Using the spin of an open shell in a 2-RDM bound: 7 electrons in 6 orbitals of nitrogen dioxide with its O1–N and N–O3 bonds stretched to 1.65 Å

Nitrogen dioxide (NO₂, SMILES O=N[O], with its heavy atoms numbered from the left), with its O1–N and N–O3 bonds stretched from 1.18 to 1.65 Å. It lies in the yz plane. We keep 7 electrons in 6 localized ROHF/6-31G* orbitals of the doublet, and freeze the other 16. Filled in the mean field: 1 = s(N), 2 = p(O3), 3 = px(O3). Half filled: 4 = pz(N). Empty: 5 = px(N), 6 = σ*(N–O3).

H = Σ h_pq E_pq + ½ Σ (pq|rs)(E_pq E_rs − δ_qr E_ps), where E_pq = a_p†a_q + b_p†b_q, and a and b annihilate up and down electrons. Our bounds are for this finite model, defined by these rounded integrals, with h_pq = h_qp, (pq|rs) = (qp|rs) = (rs|pq) and all others zero. Repulsion integrals under 8 were replaced by their mean field. All energies are in millihartree.
h11 = −3722, h22 = −3564, h33 = −3527, h44 = −3093, h55 = −3056, h66 = −3550, h12 = −17, h14 = −52, h16 = 7, h24 = 63, h26 = 18, h35 = 130, h46 = 111
(11|11) = 667, (11|22) = 334, (11|33) = 348, (11|44) = 623, (11|55) = 612, (11|66) = 447, (22|22) = 746, (22|33) = 648, (22|44) = 340, (22|55) = 341, (22|66) = 641, (33|33) = 689, (33|44) = 343, (33|55) = 366, (33|66) = 622, (44|44) = 643, (44|55) = 568, (44|66) = 431, (55|55) = 613, (55|66) = 433, (66|66) = 706
(12|12) = 9, (13|13) = 15, (14|14) = 115, (15|15) = 106, (16|16) = 51, (23|23) = 34, (24|24) = 40, (26|26) = 34, (35|35) = 78, (36|36) = 31, (45|45) = 29, (46|46) = 37, (56|56) = 18
(11|14) = −11, (11|16) = 72, (11|24) = 67, (11|26) = 15, (11|35) = 91, (11|46) = 57, (22|14) = 29, (22|16) = −36, (22|24) = −94, (22|26) = −19, (22|35) = −119, (22|46) = −55, (33|14) = 26, (33|16) = −29, (33|24) = −71, (33|26) = −15, (33|35) = −125, (33|46) = −51, (44|14) = −47, (44|16) = 59, (44|24) = 65, (44|26) = 15, (44|35) = 75, (44|46) = 52, (55|14) = −17, (55|16) = 61, (55|24) = 50, (55|26) = 11, (55|35) = 82, (55|46) = 43, (66|14) = 28, (66|16) = −10, (66|24) = −48, (66|26) = −12, (66|35) = −76, (66|46) = −39
(12|14) = 27, (12|46) = 8, (13|15) = 36, (13|56) = 12, (14|16) = 13, (14|24) = −11, (14|35) = −14, (14|46) = 12, (15|45) = −12, (15|56) = 26, (16|24) = 25, (16|35) = 36, (16|46) = 22, (23|25) = −11, (24|35) = 46, (24|46) = 27, (26|35) = 10, (35|46) = 34

How cheaply can we narrow the window on the energy E of the lowest doublet, and how much comes from its spin alone? The variational 2-RDM (two-electron reduced density matrix) lower bound, or bootstrap, is a semidefinite program. Its unknowns are the one- and two-body moments (expectation values), and it minimizes ⟨H⟩ under conditions that the true state meets. The moments that it finds, the minimizer, need not be those of any state. They can be taken real, and averaged over spin rotations and the changes of orbitals' signs that leave H unchanged. For an open shell, averaging over rotations makes the program smaller but the bound weaker. We start with the sum rules ⟨N⟩ = 7, ⟨E_pq N⟩ = 7⟨E_pq⟩ and ⟨S²⟩ = ¾, and with ⟨O†O⟩ ≥ 0 for every O that removes two electrons (the P condition), adds two (Q) or moves one (G). Our plan from the start is to take the state with Sz = S in place of the average over rotations. In the first step we compare that with some cheap conditions, and then we set a target for the gap. At each later step we try further conditions, going on to larger ones, up to a limit, if none gains much. We shortlist them by their results, and from that list keep the cheapest that meets the target, or else the cheapest that gains at least nine tenths as much as the best.

For orbital 1, say, α1 = a1†a1, β1 = b1†b1, α1′ = 1 − α1, n1 = E11, m1 = 2 − n1, q1 = n1 − 1, S1 is its spin, and z1 and s1 project on zero and single occupation. A configuration lists the number of electrons in each orbital. The upper bound comes from a trial state, here the lowest doublet eigenvector, at −15031.56. Its main configurations, with their weights rounded down, are 222100 60.5%, 212101 9.0%, 222001 8.0%, 221011 7.2%, 221110 4.8%, 212200 3.9%. Numbers are computed in floating point unless they are called proved. Proved bounds are rounded outwards. Unproved energies and gains can be off by 1 in their last digit, as we round them so that they add up. Working uses the printed numbers, an expectation value given without working uses the unrounded moments, and a 0 may be a small number rounded.

Step 1. P, Q and G give −15057.30, which leaves a gap of 25.74. We show a few of the moments, rounded, in units of 10⁻⁴. We mostly pick ones that differ a lot from the trial state's, or that a test below depends on.
moment | meaning | trial state | minimizer
n5 | electrons in px(N) | 1952 | 3068
z1 | s(N) empty | 63 | 176
S1·S5 | spin correlation of s(N) and px(N) | 21 | 44
S1·S6 | spin correlation of s(N) and σ*(N–O3) | −85 | −139
S4·S5 | spin correlation of pz(N) and px(N) | 65 | 416
E53 | an electron from px(O3) to px(N) | 2457 | 2398
E61E53 | electrons from s(N) to σ*(N–O3) and from px(O3) to px(N) | −1455 | −2220
Against the trial state, the minimizer changes the terms of H that move no electrons by +15.0. Among the others, it saves most on moving an electron from px(O3) to px(N) (−14.9), then two electrons from s(N) and px(O3) to px(N) and σ*(N–O3) (−5.5), then an electron from p(O3) to pz(N) (−5.1).

To find the numbered tests, we scan thousands of simple inequalities and equations at the minimizer, and pick a few that it breaks, favouring short ones with a large estimated gain.

Erdahl's T2 condition is ⟨O†O + OO†⟩ ≥ 0 for any sum O of products of a creator followed by two annihilators. The three-body terms cancel. T2′ extends T2 by letting each of its two squares add its own single annihilators, on any of the same orbitals, to O.
(1) This tests the amplitude for moving two electrons from s(N) and pz(N) to px(N) with the T2′ operators u = a1E15, v = m1a5 and w = E54a1, writing (u,v) for ⟨u†v + vu†⟩.
(u,u) = ⟨m1 − z1 − 2 S1·S5⟩ = 446 − 176 − 2(44) = 182
(v,v) = ⟨m1 + 2 z1⟩ = 446 + 2(176) = 798
(w,w) = ⟨1 − ½ m1 + q4 − ½ n5 − ½ m1q4 + ½ m1n5 − ½ q4n5 − 2 S4·S5⟩ = 10000 − ½(446) + (−1354) − ½(3068) − ½(156) + ½(668) − ½(−1154) − 2(416) = 6890
(u,v) = ⟨½ m1 + z1⟩ = ½(446) + 176 = 399
(u,w) = ⟨E51E54⟩ = 484
(v,w) = ⟨½ E51E54⟩ = ½(484) = 242
For O = 19u − 9v − w, (O,O) = 361(182) + 81(798) + 6890 − 342(399) − 38(484) + 18(242) = −13264, which is impossible. The trial state gives 31330. Mixing in 13264/44594 ≈ 30% of the trial state would repair it, so alone it can close at most that much of the gap.

(2) W = S1·S6 − S1·S5 vanishes unless s(N) has an unpaired electron. If only orbital 6 has one too, W ≥ −¾, and if only 5 has, W ≥ −¼. If both have, W is 0 in the quartet and ±½√3 in the doublets. So, rounding down, W ≥ −⅞ s1.
⟨⅞ s1 + S1·S6 − S1·S5⟩ = ⅞(95) + (−139) − 44 ≈ −100, which is impossible. The trial state gives 36. So alone it can close at most 100/136 ≈ 74% of the gap.

(3) The spin of s(N) can't pair fully with px(O3) and σ*(N–O3) at once. They have spin j ≤ 1, and its product with a spin ½ is at least −(j + 1)/2. So S1·(S3 + S6) ≥ −s1.
⟨s1 + S1·S3 + S1·S6⟩ = 95 + (−42) + (−139) = −86, which is impossible. The trial state gives 48. So alone it can close at most 86/134 ≈ 64% of the gap.

T1 is like T2, but for products of three annihilators. Braces limit O to some orbitals. Three sets in braces give the orbitals for each of O's three factors. Doublet or quartet limits O to that spin. We can ask that a few orbitals have a positive reduced density matrix, with only the electron numbers and spins that the other orbitals can complete. Its higher moments are new unknowns, shared with any other condition on those orbitals.
A condition's cost is its number of Lagrange multipliers: one for an equation or inequality, and r(r + 1)/2 for each spin block with r rows, which makes 2034 for P, Q and G. Its least eigenvalue is that of its matrix at the current minimizer, in the moments' units, with a row for each distinct product of operators. Its gain is the rise in the bound when we add it and solve again. A density matrix has a row for each allowed state. Higher moments are chosen to make the least eigenvalue as large as possible, even where kept conditions share them.
Instead of averaging over rotations, we can take the member |ψ⟩ of the multiplet with Sz = S. Its up and down moments are then separate unknowns, the sum rules say that N↑ − 4, N↓ − 3 and S₊ = Σ a_p†b_p annihilate it, and each block has one change in Sz instead of one spin.
To search for good orbitals for a type of condition, we estimate the gains of many choices, solve with up to three of the most promising, and list the best. Other candidates may just take the orbitals of a numbered test. In all we solve with 16 conditions, and list 11.
condition | cost | least eigenvalue | gain
(1) alone | 1 | – | 0.18
(2) alone | 1 | – | 1.03
(3) alone | 1 | – | 0.44
(1) with any coefficients | 6 | −30 | 0.18
density matrix of {1,5,6} | 104 | −4.8 | 1.87
density matrix of {1,3,6} | 104 | −3.5 | 0.73
doublet T2 on {1,6}†{1,6}{3,5} | 136 | −66 | 1.24
T1 on {1,3,4,5} | 220 | −210 | 0.90
T2 on {1,4,6} | 423 | −89 | 1.85
doublet T1 on {3,5}{4,5,6}{1,2,3,5} | 528 | −214 | 2.79
P, Q and G for Sz = S | 5772 | – | 6.89
Taking Sz = S gains most in this table, but we put a low cap on the others' cost. Adding all of T1 instead would gain 6.03 at a cost of 2695. As planned, we take Sz = S from now on, and the gap falls to 18.85. We set a target of 1.5.

Step 2.
moment | meaning | trial state | minimizer
n5 | electrons in px(N) | 1952 | 2597
z1 | s(N) empty | 63 | 145
α5 − β5 | spin density of px(N) | 114 | 485
α6 − β6 | spin density of σ*(N–O3) | 2163 | 2023
E53 | an electron from px(O3) to px(N) | 2457 | 2427

The negative eigenvalues of the whole T1 matrix, over spin orbitals, add up to −2947 in those units, with most weight on products of the orbitals 145 (10%), 236 (8%), 146 (7%) and 355 (5%). Those of T2 add up to −14562, led by 6†45 (3%), 4†36 (3%), 1†15 (2%) and 3†14 (2%).

(4) In a doublet, the spins of pz(N) and px(N) are correlated equally along every axis, since 3 S4z S5z − S4·S5 has spin 2, which can't couple ½ to ½.
⟨3 S4z S5z − S4·S5⟩ = ⟨½ α4α5 − ½ β4α5 − ½ α4β5 + a4†b5†b4a5 + ½ β4β5⟩ = ½(804) − ½(212) − ½(523) + (−188) + ½(126) = −90.5, which is impossible.

(5) The spin of px(N) can couple to s(N) only while that holds one electron, and S1·S5 is −¾ in a singlet and ¼ in a triplet. So S1·S5 ≤ ¼ s1.
⟨¼ s1 − S1·S5⟩ = ¼(115) − 42 = −13.25, which is impossible. The trial state gives 19.9.

Spin-resolved P, Q and G count only the part of O|ψ⟩ whose spin equals its Sz = M ≥ 0. With O′ = [S₊, O] and O″ = [S₊, O′], its squared norm is ⟨O†O⟩ − ⟨O′†O′⟩/(2M + 2) + ⟨O″†O″⟩/(2(2M + 2)(2M + 3)). The quadrupole sum rules say that all two-body operators of spin 2 have zero expectation in a doublet. The Brillouin conditions are ⟨[H, E_pq]⟩ = 0, which holds in any eigenstate.
We solve with 23 conditions, and list 12. From a long list like this one we also drop some at random, but never the best of all.
condition | cost | least eigenvalue | gain
Brillouin conditions | 15 | – | 0.00
(5) for every choice of orbitals | 30 | – | 0.16
quadrupole sum rules | 120 | – | 0.58
density matrix of {1,4,6} | 218 | – | 1.99
spin-resolved P | 786 | −33 | 0.12
spin-resolved Q | 786 | −56 | 0.32
T2 on {1,4,6} | 1422 | −82 | 1.30
T1 on {1,3,4,5,6} | 2660 | −127 | 2.58
spin-resolved G | 3294 | −69 | 1.04
T2 on {1,4,6}†{1,3,5}{1,4,5,6} | 8412 | −79 | 2.61
T2 on {1,2,4,6} | 8432 | −126 | 2.91
all of T1 | 8610 | −165 | 5.65
Nothing comes from the Brillouin conditions, since P, Q and G are the same in any orbitals, so that no rotation of the minimizer can lower its energy. We keep all of T1, and the gap falls to 13.20.

Step 3.
moment | meaning | trial state | minimizer
n5 | electrons in px(N) | 1952 | 2578
z1 | s(N) empty | 63 | 106
α4 − β4 | spin density of pz(N) | 6552 | 6284
α5 − β5 | spin density of px(N) | 114 | 325
E53 | an electron from px(O3) to px(N) | 2457 | 2415

The negative eigenvalues of T2 add up to −2803, led by 1†15 (8%), 1†14 (7%), 1†16 (7%) and 1†13 (7%).

(6) X = β1′ + α6 − α1′ takes integer values, so X(X − 1) ≥ 0.
⟨½X(X − 1)⟩ = ⟨α1′ − α1′β1′ − α1′α6 + β1′α6⟩ = 153 − 106 − 127 + 65 = −15, which is impossible. The trial state gives 15.6. So alone it can close at most 15/30.6 ≈ 49% of the gap.

We solve with 20 conditions, and list 12.
condition | cost | least eigenvalue | gain
(6) alone | 1 | – | 0.03
density matrix of {1,6} | 26 | – | 0.21
quadrupole sum rules | 120 | – | 0.32
density matrices of all pairs | 390 | – | 0.35
spin-resolved Q | 786 | −18 | 0.33
spin-resolved P | 786 | 5.1 | 0.00
spin-resolved G | 3294 | −18 | 0.44
T2 on {1,2,4,6} | 8432 | −57 | 1.53
T2 on {1,2,3,4,5,6}†{1,6}{1,2,4,5,6} | 20988 | −61 | 2.05
T2′ on {1,3,4,5,6} | 36960 | −132 | 3.77
T2 on {1,3,4,5,6}†{1,3,4}{2,3,4,5,6} | 39950 | −62 | 3.01
T2′ on {1,2,3,4,5,6}†{1,4,5,6}{1,3,4,5,6} | 50532 | −140 | 5.83
We keep T2′ on {1,2,3,4,5,6}†{1,4,5,6}{1,3,4,5,6}, and the gap falls to 7.37.

In one more step we solve with 10 conditions, but the one that we would keep narrows the gap by only 2%. We stop without it.

The bound falls short of the target. All three spin-resolved conditions and the quadrupole sum rules, in place of our additions, would leave 16.78. Leaving out each addition in turn would lose 0.26 and 5.83. For comparison, P, Q and G for Sz = S would leave 13.20 with all of T1 at a cost of 8610, or 5.07 with all of T2′ at a cost of 109632.

For the conditions that we kept, the Lagrange multipliers write H as a constant plus terms with nonnegative expectation values (a sum-of-squares certificate, too long to print). Rounding them and the trial state, checking in exact arithmetic and rounding the result outwards proves −15038.94 ≤ E ≤ −15031.55.
Evaluating the certificate in the trial state shows where the remaining gap is, rounded so as to add up: 0.12 in P, 0.29 in Q, 3.74 in G, 0.35 in all of T1 and 2.87 in T2′ on {1,2,3,4,5,6}†{1,4,5,6}{1,3,4,5,6}.